Bosons with attraction between neighbours on the chain of linked squares at filling 1/2

Each site of the infinite chain of linked squares (rings ABAB, each joined to the next by a link between A sites) holds any number of bosons, n = b†b. An A site (1/2 of all) has 2 ring bonds and 1 link bond, and a B site has 2 ring bonds.
H = −Σ_ring K_ij − 0.1 Σ_link K_ij − ¼ Σ_ring n_i n_j − 0.025 Σ_link n_i n_j + Σ u_i, with K_ij = b_i†b_j + h.c. and u = n(n − 1).
Bound e, the lowest energy per site at mean density ⟨n⟩ = 1/2.

Bounds and percentage ranges are rounded outwards (lower ends down, upper ends up), and the tail's coefficients down. Gaps and other percentages come from the printed numbers.

Anderson's bound writes H as a sum of overlapping cluster Hamiltonians h, each at least its lowest level. A chemical potential handles the density: replacing u by v = u + 2n shifts e by 1. Each h conserves N = Σ n, so small N can be diagonalized (levels at or near the minimum are rounded down, to certified floors). For the tail of large N, h is bounded by a sum of one-site floors, since ±K_ij ≤ n_i + n_j, and 2n_i n_j ≤ n_i² + n_j².
A ring bond, from A to B, has h = −K₁₂ − ¼n₁n₂ + (10/21)v₁ + ½v₂. On |0, 2⟩, |1, 1⟩, |2, 0⟩ it is [3, −√2, 0; −√2, 143/84, −√2; 0, −√2, 20/7]. For N = 0…2 the lowest levels are 0, −0.0241, 0.2229. For whole n the floor is (59/168)n² − (11/21)n ≥ 0.6n − 59/70 on A and 0.375n² − 0.5n ≥ 0.6n − 0.725 on B, so h ≥ 0.6N − 439/280, which is at least 0.23214 from N = 3 on.
A link bond has h = −0.1K₁₂ − 0.025n₁n₂ + (1/21)(v₁ + v₂). On |1, 1⟩, |2, 0⟩ (symmetrized) it is [139/840, −0.2; −0.2, 2/7]. For N = 0…2 the lowest levels are 0, −0.00477, 0.0168. For whole n the floor is (59/1680)n² − (11/210)n ≥ 0.04n − 0.057262 on each end, so h ≥ 0.04N − 0.11453, which is at least 0.00547 from N = 3 on.
So e ≥ −1 − 0.0241 + 1/4 × (−0.00477) ≥ −1.0253.

For the star of bonds around an A site, let h be 0.79u + 1.26n at the centre, plus the mean of 0.75u + 1.29n − 1.5K − 0.31n n_centre over its 2 ring neighbours, plus 0.01u + 0.05n − 0.05K − 0.0125n n_centre for its link neighbour. For N = 0…4 the lowest levels are 0, −0.15623, −0.1517, −0.1217, −0.0711, and none is below −0.0012 from there to N = 17. For whole n the floor is 0.62875n² − 1.08n ≥ 0.102n − 0.55325 on the centre, 0.2975n² − 0.48n ≥ 0.102n − 0.2845 on each of 2 tips and 0.00375n² − 0.01n ≥ 0.102n − 0.83625 on one tip, so h ≥ 0.102N − 1.9585, which is at least −0.1225 from N = 18 on.
For the star of bonds around a B site, let h be 0.25u + 0.45n at the centre, plus the mean of 0.2u + 0.43n − 0.5K − 0.19n n_centre over its 2 ring neighbours. For N = 0…6 the lowest levels are 0, −0.0401, −0.04828, −0.0175, 0.0594, 0.1833, 0.3553. For whole n the floor is 0.155n² − 0.3n ≥ 0.2n − 0.38 on the centre and 0.0525n² − 0.135n ≥ 0.2n − 0.5325 on each of 2 tips, so h ≥ 0.2N − 1.445, which is at least −0.045 from N = 7 on.
The stars add up to H with u replaced by u + 1.74n, so e ≥ −0.87 + 1/2 × (−0.15623) + 1/2 × (−0.04828) ≥ −0.9723.

Trial states bound e from above. The best Gutzwiller product of one-site states that was found has probabilities P(0), P(1), … ≈ 0.555, 0.384, 0.058, 0.003, <0.001, … with |⟨b⟩| = 0.70 on A, and 0.568, 0.376, 0.053, 0.003, <0.001, … with |⟨b⟩| = 0.68 on B. From its unrounded amplitudes, on-site energy 0.1293, neighbours' interaction −0.0641 and hopping −0.9768 give e ≤ −0.9116. Products of clusters of 2 sites, holding 1/2 of the ring bonds, give −0.9165. Matrix-product states of bond dimension 2, 4, 8 and 12 give −0.9406, −0.9475, −0.9489 and −0.9490.

In the table, a cluster's bonds first have equal weights within a class, each with its share of its ends. Then each u, n, K_ij and n_i n_j gets its own weight. The chemical potential is optimized for every entry. Sectors up to the listed N (lower for a row's smaller clusters) are certified one by one, on symmetric states, which hold the lowest level by Perron–Frobenius. A double star is a bond and every bond that touches it. 'With all neighbours' adds every adjacent site, and all bonds among them. A ball of radius 2 has the sites within two steps of one, and their bonds. An asterisk means that the tail's floor is reached, so a higher N could do better. Gaps from the reweighted bounds to −0.9490 are relative to T = 0.984, the size of the hopping energy in the matrix-product state.
clusters | sites | N ≤ | states in the largest sector | e ≥ (equal) | e ≥ (reweighted) | gap | seconds
bonds | 2, 2 | 24 | 25 | −1.0252 | −1.0251 | 7.7% | 0.2
stars | 4, 3 | 12 | 252 | −0.9688 | −0.9681* | 1.9% | 0.8
4-rings + link bonds | 4, 2 | 12 | 140 | −0.9678 | −0.9668* | 1.8% | 0.6
double stars | 5, 6 | 18 | 5273 | −0.9617 | −0.9561* | 0.72% | 6
bonds with all neighbours | 5, 6 | 18 | 5273 | −0.9604 | −0.9555* | 0.66% | 3
4-rings with all neighbours | 6 | 18 | 9526 | −0.9761* | −0.9548* | 0.59% | 4
balls of radius 2 | 7, 6 | 21 | 93093 | −0.9560 | −0.9536 | 0.47% | 64

Once averaged over the lattice's symmetries, a state has the same ⟨n⟩, ⟨u⟩ and ⟨K⟩ throughout each class, and reweighting exploits that. The optimum of the equally weighted balls of radius 2 has these uncertified averages:
part | averages | its best share of the class's u or K
α: 1 A site of degree 3 | ⟨n⟩ = 0.50, ⟨u⟩ = 0.073 | 0.52
β: 2 B sites of degree 2 | ⟨n⟩ = 0.49, ⟨u⟩ = 0.068 | 0.82
γ: 1 A site of degree 3 | ⟨n⟩ = 0.52, ⟨u⟩ = 0.075 | 0.17
δ: 1 A site of degree 2 | ⟨n⟩ = 0.51, ⟨u⟩ = 0.075 | 0.27
ε: 2 B sites of degree 1 | ⟨n⟩ = 0.50, ⟨u⟩ = 0.064 | 0.14
2 ring bonds α–β | ⟨K⟩ = 0.96 | 0.50
1 link bond α–γ | ⟨K⟩ = 0.53 | 0.95
2 ring bonds β–δ | ⟨K⟩ = 0.97 | 0.30
2 ring bonds γ–ε | ⟨K⟩ = 0.99 | 0.16
ζ: 2 B sites of degree 2 | ⟨n⟩ = 0.49, ⟨u⟩ = 0.076 | 0.04
η: 2 A sites of degree 3 | ⟨n⟩ = 0.51, ⟨u⟩ = 0.084 | 0.04
κ: 2 A sites of degree 1 | ⟨n⟩ = 0.50, ⟨u⟩ = 0.052 | <0.01
4 ring bonds ζ–η | ⟨K⟩ = 0.97 | 0.04
2 link bonds η–κ | ⟨K⟩ = 0.85 | 0.05
After reweighting, ⟨u⟩ = 0.021 to 0.079 on A sites, ⟨u⟩ = 0.072 on B sites, ⟨K⟩ = 0.97 on ring bonds and ⟨K⟩ = 0.70 on link bonds. Leaving the weights of n, of u or of the bonds unoptimized gives −0.9544, −0.9542 or −0.9556. With all weights free, also making equivalent sites agree on every P(n) up to n = 4 gives −0.9534. Thus −0.9534 ≤ e ≤ −0.9490, and the Gutzwiller bound is too high by 3.8% to 4.3% of T.

With the hopping scaled by s, using reweighted 4-rings + link bonds:
s | e ≥ | Gutzwiller e ≤ | its largest |⟨b⟩|
1/4 | −0.2434 | −0.2259 | 0.62
1/2 | −0.4756 | −0.4375 | 0.67
3/4 | −0.7187 | −0.6701 | 0.69
5/4 | −1.2174 (limited by the tail) | −1.1577 | 0.70
3/2 | −1.4697 (limited by the tail) | −1.4064 | 0.70
2 | −1.9769 (limited by the tail) | −1.9085 | 0.71
As e is concave in s, the true hopping energy at s = 1 is at least (−1.9769 + 0.949)/1 = −1.0279 and at most (−0.949 + 0.4756)/0.5 = −0.9468.